Error bounds on the kinetic energy of phosphine oxide

Phosphine oxide, H₃PO, has P–O in that order along the threefold axis z, and one H in the yz plane. It has P–H = 1.43 Å, P–O = 1.49 Å and ∠HPO = 118°. Ĥ is the Coulomb Hamiltonian of 6 electrons (20 more are frozen) in 9 orbitals: 7a₁² 3e⁴ of Hartree–Fock (RHF) in cc-pVDZ, and the span of their 6 most occupied MP2 natural virtuals. Its rounded integrals define a finite-basis problem, not the continuum one. Energies are in mEh, with totals counted from E(RHF) = −417.321 Eh. The Fock levels are 7a₁ −554 (74% on O), 3e −434 (76% on O), 4e 711, 8a₁ 780, 9a₁ 1693 and 5e 1974. Percentages are uncertified weights of orbitals on sets of like atoms and, below, of vectors in excitations i → a of the RHF determinant (only the largest are listed).

ψ is the lowest of 1292 ¹A′ states (in Cs), and A is the kinetic energy, ½Σp² over the 6 active electrons (in Eh). Operators are projected on these states. Enclose ⟨A⟩ in ψ from the means E, a and standard deviations σ, Δ of Ĥ, A in trial states φ: the normalized Møller–Plesset wavefunctions through a given order. A sharp floor under the second level may be used. Bounds are rounded outwards. Widths are taken from the printed bounds; other table entries, intermediate steps and diagnostics use unrounded values.

As an exception, ratios quoted in the text come from the printed numbers. Bounds on sin θ and the margin after ± are rounded up, and the worst-case cos θ down.

The one-electron matrix of A has the rounded eigenvalues 0.75 (×2), 1.26, 2.68 (×2), 3.75, 4.71 (×2), 4.9. Filling the unrounded ones from either end with 3 pairs gives A₋ = 5.4 ≤ A ≤ A₊ = 28.7. Shell by shell, RHF gives 2×2.370 (7a₁) + 4×1.837 (3e) ≈ 12.09. The determinant's Δ² = 4×1.52² (3e → 4e) + 4×0.877² (3e → 5e) + 2×1.23² (7a₁ → 9a₁) + 2×0.914² (7a₁ → 8a₁) ≈ 4.12², and its σ² = 518² is 32% 7a₁ 3e → 4e 8a₁, 26% 3e² → 4e² and 12% 7a₁ 3e → 9a₁ 5e. The second ¹A′ level (98% 3e → 4e), rounded down, is β = 665. A verified Cholesky factorization of Ĥ − β plus a rank-one term proves that only ψ lies below it (this step needs the whole matrix, and is not timed below).

Write ψ = φ cos θ + χ sin θ, with χ ⊥ φ. Any admixture of levels above β adds to the spread of φ's energy, so (Temple, Eckart) tan θ ≤ σ/(β − E), which for order 1 is 138.9/(665 + 91.2): at worst, sin θ = 0.181 and cos θ = 0.9834. If B ⪰ 0 has mean b in φ, Cauchy–Schwarz gives ⟨B⟩ ≥ ⟨ψ|B|φ⟩²/b ≥ (b cos θ − Δ sin θ)²/b for a positive bracket (Weinhold). Here a = 12.19 and Δ = 3.528. For B = A − 5.4 the bracket is 6.79×0.9834 − 3.528×0.181 = 6.04, so ⟨A⟩ ≥ 5.4 + 6.04²/6.79 ≈ 10.7. For B = 28.7 − A the bracket is 16.51×0.9834 − 3.528×0.181 = 15.60, so ⟨A⟩ ≤ 28.7 − 15.60²/16.51 ≈ 14.0. Without Δ, the bound a ± (A₊ − A₋) sin θ = 12.19 ± 4.22 is 2.6 times as wide.

The same steps for each trial state, with the milliseconds taken to find it, give:
φ | dimension | ms | E | σ | a | Δ | sin θ ≤ | lower | upper
RHF | 1 | <0.1 | 0.0 | 518 | 12.09 | 4.12 | 0.615 | 6.5 | 22.0
order 1 | 102 | 1 | −91.2 | 139 | 12.19 | 3.53 | 0.181 | 10.7 | 14.0
order 2 | 879 | 2 | −95.6 | 22.0 | 12.20 | 3.52 | 0.0290 | 11.99 | 12.43
order 3 | 1292 | 3 | −95.7 | 6.45 | 12.21 | 3.52 | 0.00848 | 12.14 | 12.27
order 4 | 1292 | 4 | −95.8 | 2.13 | 12.208 | 3.51 | 0.00280 | 12.188 | 12.228
order 6 | 1292 | 6 | −95.8 | 0.238 | 12.2085 | 3.51 | 0.000314 | 12.2062 | 12.2107
order 8 | 1292 | 7 | −95.8 | 0.0293 | 12.20849 | 3.51 | 3.86×10⁻⁵ | 12.20822 | 12.20877

The RHF value, 12.085692, is first excluded by order 3, and order 8 proves that correlation in this space raises ⟨A⟩ by 0.12252 to 0.12308 Eh. The width at order 8 is 0.45% of 0.122, the distance from RHF's 12.086 to the uncertified true 12.208.

Diagonalization (uncertified) gives E₀ = −95.76 and ⟨A⟩ = 12.208493, and locates the slack. For some of the trial states, the table compares the bound on sin θ that an exact E₀ would allow with the true value, and then shows what the error χ is made of and how much it changes ⟨A⟩:
φ | E − E₀ | Eckart's √((E − E₀)/(β − E₀)) | true sin θ | χ | cosine of χ and (A − a)φ | linear term, sin 2θ ⟨χ, Aφ⟩ | ⟨A⟩ − a
order 1 | 4.5 | 0.078 | 0.036 | 59% quadruples | 0.045 | 0.011 | 0.017
order 2 | 0.15 | 0.015 | 0.0083 | 66% doubles | 0.072 | 0.0042 | 0.0044
order 3 | 0.015 | 0.0045 | 0.0028 | 73% doubles | 0.077 | 0.0015 | 0.0015
order 4 | 0.0018 | 0.0016 | 0.00094 | 71% doubles | 0.049 | 0.00033 | 0.00033
order 6 | 2.5×10⁻⁵ | 0.00018 | 0.00012 | 71% doubles | 0.028 | 2.2×10⁻⁵ | 2.2×10⁻⁵

At order 2, the bound on sin θ is 3.5 times the truth: it allows for an error only 761 above E₀, while the root-mean-square excitation is 2670. For order 2, (A − a)φ is 92% singles and χ mainly doubles, and taking the two as parallel overstates the linear term 14-fold.

With order 8's sin θ ≤ 3.86×10⁻⁵, other observables are bounded too:
observable | range | RHF | a | Δ | lower | upper
quadrupole moment Θ_zz, ½Σq(3z² − r²) over all charges q, about the centre of nuclear charge (in ea₀²) | [−21.1, 12.9] | −2.822 | −2.71551 | 5.26 | −2.71592 | −2.71510
electric field gradient at O, Σq(3z² − r²)/r⁵ over all other charges q, about that nucleus (in a.u.) | [−13.7, 14.4] | 1.2138 | 1.23457 | 5.39 | 1.23415 | 1.23499

Varying P–O, with new orbitals, order 8 gives:
P–O | β − E | σ | sin θ ≤ | range | a | Δ | lower | upper
1.49 Å | 761 | 0.0293 | 3.86×10⁻⁵ | [5.4, 28.7] | 12.20849 | 3.51 | 12.20822 | 12.20877
1.70 Å | 464 | 0.0678 | 0.000147 | [5.1, 28.7] | 12.4154 | 3.69 | 12.4142 | 12.4165
2.00 Å | 210 | 0.432 | 0.00207 | [4.6, 27.6] | 12.320 | 3.85 | 12.304 | 12.337
2.40 Å | 89 | 5.48 | 0.0615 | [4.3, 27.1] | 12.3 | 3.92 | 11.7 | 12.8